Bottom of the lowest band, from local energies, in a face-centred cubic lattice with space group F4̄3m

A particle in the infinite continuum has H = −∇² + V, where

V = 2 C₁ + C₂ + C₃
C₁ = cos x cos y cos z
C₂ = sin x sin y sin z
C₃ = cos 2x cos 2y cos 2z

Lengths are in units of a/2π and energies of (2πħ/a)²/2m, for a cube of side a. Reciprocal vectors G = (h, j, l) have integer entries that are all even or all odd, and |G|² = h² + j² + l². Bound the least energy E₀, which is measured from V's mean. “+ cyclic” adds the two images, under x → y → z → x, of all the terms before it in its sum.

Bounds are rounded outwards (lower ones down, upper ones up). Percentages come from the printed numbers.

Term by term V ≥ −(2×1 + 1×1 + 1×1) = −4, and subdividing the cell proves V ≥ v = −2.01. To improve on E₀ ≥ −2.01, write H = (∇ + ∇S)†·(∇ + ∇S) + ε, with S real and periodic. Here ε = V + ∇²S − |∇S|² is the local energy of exp(−S). The first term is nonnegative and annihilates exp(−S), so min ε ≤ E₀ ≤ max ε (Barta).

Build S from C₁, C₂ and C₃. Each symmetrized wave C below has −∇²C = tC, so its coefficient in ∇Cᵢ·∇Cⱼ is that in CᵢCⱼ times (tᵢ + tⱼ − t)/2.

wave | t | size at most
C₁ | 3 | 1
C₂ | 3 | 1
C₃ | 12 | 1
C₄ = cos 2x + cos 2y + cos 2z | 4 | 3
C₅ = cos(2x + 2y) + cos(2x − 2y) + cyclic | 8 | 6
C₆ = cos 3x cos y cos z + cyclic | 11 | 3
C₇ = sin 3x sin y sin z + cyclic | 11 | 3
C₈ = sin 2x sin 2y sin 2z | 12 | 1
C₉ = cos 4x + cos 4y + cos 4z | 16 | 3
C₁₀ = cos 3x cos 3y cos z + cyclic | 19 | 3
C₁₁ = sin 3x sin 3y sin z + cyclic | 19 | 3
C₁₂ = cos 3x cos 3y cos 3z | 27 | 1
C₁₃ = sin 3x sin 3y sin 3z | 27 | 1
C₁₄ = cos(4x + 4y) + cos(4x − 4y) + cyclic | 32 | 6
C₁₅ = cos 4x cos 4y cos 4z | 48 | 1

C₁² = 1/8 + (1/8) C₄ + (1/16) C₅ + (1/8) C₃, so |∇C₁|² = 3/8 + (1/8) C₄ − (1/16) C₅ − (3/8) C₃
C₁C₂ = (1/8) C₈, so ∇C₁·∇C₂ = −(3/8) C₈
C₁C₃ = (1/8) C₁ + (1/8) C₆ + (1/8) C₁₀ + (1/8) C₁₂, so ∇C₁·∇C₃ = (3/4) C₁ + (1/4) C₆ − (1/4) C₁₀ − (3/4) C₁₂
C₂² = 1/8 − (1/8) C₄ + (1/16) C₅ − (1/8) C₃, so |∇C₂|² = 3/8 − (1/8) C₄ − (1/16) C₅ + (3/8) C₃
C₂C₃ = −(1/8) C₂ + (1/8) C₇ − (1/8) C₁₁ + (1/8) C₁₃, so ∇C₂·∇C₃ = −(3/4) C₂ + (1/4) C₇ + (1/4) C₁₁ − (3/4) C₁₃
C₃² = 1/8 + (1/8) C₉ + (1/16) C₁₄ + (1/8) C₁₅, so |∇C₃|² = 3/2 + (1/2) C₉ − (1/4) C₁₄ − (3/2) C₁₅

For S = s₁C₁ + s₂C₂ + s₃C₃, ε has mean −0.375 s₁² − 0.375 s₂² − 1.5 s₃², and its terms include C₁ times 2 − 3 s₁ − 1.5 s₁s₃, C₂ times 1 − 3 s₂ + 1.5 s₂s₃ and C₃ times 1 − 12 s₃ + 0.375 s₁² − 0.375 s₂².

The coefficients 2/3, 1/3 and 1/12 would make ∇²S cancel V. Tuned for a term-by-term estimate, S = 0.63 C₁ + 0.35 C₂ + 0.092 C₃ gives
ε = −0.207471 + 0.02306 C₁ − 0.0017 C₂ − 0.0011 C₃ − 0.0343 C₄ + 0.0324625 C₅ − 0.02898 C₆ − 0.0161 C₇ + 0.165375 C₈ − 0.004232 C₉ + 0.02898 C₁₀ − 0.0161 C₁₁ + 0.08694 C₁₂ + 0.0483 C₁₃ + 0.002116 C₁₄ + 0.012696 C₁₅.
The waves add up to at most 0.9328 in size, so E₀ ≥ −1.141.

Tuned for the true minimum, S = 0.59 C₁ + 0.25 C₂ + 0.087 C₃ gives
ε = −0.1653285 + 0.153005 C₁ + 0.282625 C₂ + 0.0631 C₃ − 0.0357 C₄ + 0.0256625 C₅ − 0.025665 C₆ − 0.010875 C₇ + 0.110625 C₈ − 0.0037845 C₉ + 0.025665 C₁₀ − 0.010875 C₁₁ + 0.076995 C₁₂ + 0.032625 C₁₃ + 0.00189225 C₁₄ + 0.0113535 C₁₅.
At (0, 0, π/2), ε ≈ −0.304, and subdivision proves −0.335 ≤ ε ≤ 0.30 everywhere.

Since min ε is concave in S, it can be maximized numerically, and then proved by subdivision. The listed waves join S in order of their terms' sizes in the last ε above. The shortfall is measured from the upper end of −0.2070 ≤ E₀ ≤ −0.2069, which Ritz's method and a Schur complement give in 767 fully symmetric functions (the ground state is positive, so it has that symmetry).

waves in S | rounded coefficients of C₁, C₂, C₃ | E₀ ≥ | relative shortfall | time
C₁, C₂ and C₃ | 0.59, 0.25, 0.087 | −0.333 | 61% | 0.4 s
+ C₅, C₈ | 0.58, 0.25, 0.086 | −0.322 | 56% | 1.7 s
+ C₄, C₆, C₁₀ | 0.61, 0.32, 0.089 | −0.281 | 36% | 2.5 s
+ C₇, C₉, C₁₁, C₁₂, C₁₃, C₁₄, C₁₅ | 0.63, 0.33, 0.092 | −0.220 | 6.3% | 0.7 s

Add one wave to C₁, C₂ and C₃ and optimize again, for six of the twelve others. C₅ with a rounded coefficient of 0.00098 gives E₀ ≥ −0.327 (removing 4.8% of the shortfall), C₆ with −0.0011 gives −0.328 (4.0%), C₈ with 0.0022 gives −0.329 (3.2%) and C₁₂ with 0.0030 gives −0.303 (24%). C₄ and C₁₀ each remove little or nothing.

Second-order perturbation theory gives −2²×(1/8)/3 − 1²×(1/8)/3 − 1²×(1/8)/12 ≈ −0.21875, which is provably too low, by about 5.7% of |E₀|.